Rydberg blockade on a king's graph with vacancies (19 atoms), at detuning Δ = 1.5

19 atoms sit on a square grid of spacing 1 (dots are empty):
  1  2  .  3  4
  5  .  6  7  .
  8  9  . 10 11
 12 13  . 14 15
 16 17 18 19  .
A radius of 1.6 blockades 38 pairs. No such pair may be doubly excited. In units of half the Rabi frequency, H = −Σ σˣᵢ − Δk on the allowed configurations, where k counts excited atoms and Δ = 1.5. Bound the lowest energy E₀.

Bounds, including those on Hψ/ψ, ⟨k⟩ and the cliques' levels, are rounded outwards (lower ones down, upper ones up). Widths come from the printed bounds.

Keeping the blockade only inside the cliques {1,2,5}, {3,6,7}, {4}, {8,9,12,13}, {10,11,14,15}, {16,17}, {18,19} enlarges the space, which can only lower the energy. Each clique is then a superatom whose drive grows as √size, with lowest level −(1.5 + √(2.25 + 4×4))/2 > −2.887, −(1.5 + √(2.25 + 4×3))/2 > −2.638, −(1.5 + √(2.25 + 4×2))/2 > −2.351 and −(1.5 + √(2.25 + 4×1))/2 = −2, so E₀ ≥ −2×2.887 − 2×2.638 − 2×2.351 − 2 = −17.752.

Off-diagonal elements are ≤ 0, so E₀ ≥ min Hψ/ψ for any ψ > 0 (Barta). The N(k) configurations with k excitations leave at most F(k) atoms free to be excited. Take ψ = 0.94ᵏ. Then Hψ/ψ (last column) is lowest for an excited set that leaves the most free:
k | N | such a set | its free atoms | F | −k/0.94 − 1.5k − 0.94F ≥
0 | 1 | {} | {1…19} | 19 | −17.86
1 | 19 | {1} | {3,4,6…19} | 16 | −17.61
2 | 133 | {1,4} | {6,8…19} | 13 | −17.35
3 | 427 | {1,4,6} | {8,11…19} | 10 | −17.1
4 | 641 | {1,4,6,8} | {11,14…19} | 7 | −16.84
5 | 409 | {1,4,6,8,16} | {11,14,15,18,19} | 5 | −17.52
6 | 96 | {1,4,6,8,11,16} | {18,19} | 2 | −17.27
7 | 4 | {1,4,6,8,11,16,18} | {} | 0 | −17.95
So this ψ gives E₀ ≥ −17.95. From above, ψ = 1ᵏ weights the rows by N×1ᵏ ≈ 1, 19, 133, 427, 641, 409, 96, 4. The unrounded weights give ⟨k⟩ ≥ 3.918, so E₀ ≤ −(1.5 + 2/1)⟨k⟩ ≤ −13.71.

Now let ψ be any function of k. Barta gives E₀ ≥ −17.28 if every ratio r(k) = ψ(k+1)/ψ(k) has F(k)r(k) ≤ 17.28 − 1.5k − k/r(k−1). Rounding each down:
  r(0) = 17.28/19 → 0.909
  r(1) = (17.28 − 1.5 − 1/0.909)/16 → 0.917
  r(2) = (17.28 − 3 − 2/0.917)/13 → 0.93
  r(3) = (17.28 − 4.5 − 3/0.93)/10 → 0.955
  r(4) = (17.28 − 6 − 4/0.955)/7 → 1.013
  r(5) = (17.28 − 7.5 − 5/1.013)/5 → 0.968
  r(6) = (17.28 − 9 − 6/0.968)/2 → 1.04
and finally 17.28 − 10.5 − 7/1.04 ≈ 0.049 ≥ 0. This is a tridiagonal eigenproblem with squared off-diagonals (k+1)F(k) = 19, 32, 39, 40, 35, 30, 14. Rayleigh's upper bound replaces F(k) by its mean (k+1)N(k+1)/N(k), giving 19, 2²×133/19 ≈ 28.0, 3²×427/133 ≈ 28.9, 4²×641/427 ≈ 24.0, 5²×409/641 ≈ 16.0, 6²×96/409 ≈ 8.45, 7²×4/96 ≈ 2.04.

Barta's and Rayleigh's bounds, each optimized separately, with parameters counted after symmetry and widths relative to the 4.3486 that driving provably gains below −10.5:
  ψ(k), from the two tridiagonal eigenvalues (7 parameters): [−17.2737, −13.8216], 79%
  a factor per excited atom (19 parameters, 0.1 s): [−16.4904, −14.7817], 39%
  × a function of k (25 parameters, 0.1 s): [−15.9683, −14.7909], 27%
  × a factor per free atom (41 parameters, 0.5 s): [−15.1130, −14.8411], 6.3%
  × pair factors at distance 2 in the blockade graph (73 parameters, 2 s): [−14.9962, −14.8435], 3.5%
  eigenvector (all 1730 configurations): [−14.8487, −14.8486]

Eigenvectors also give E₀ ≥ −13.6445 at Δ = 1.25 and −16.158 at 1.75. By concavity in Δ, the ground state's ⟨k⟩ lies between 4(14.8486 − 13.6445) = 4.8164 and 4(16.158 − 14.8486) = 5.2376.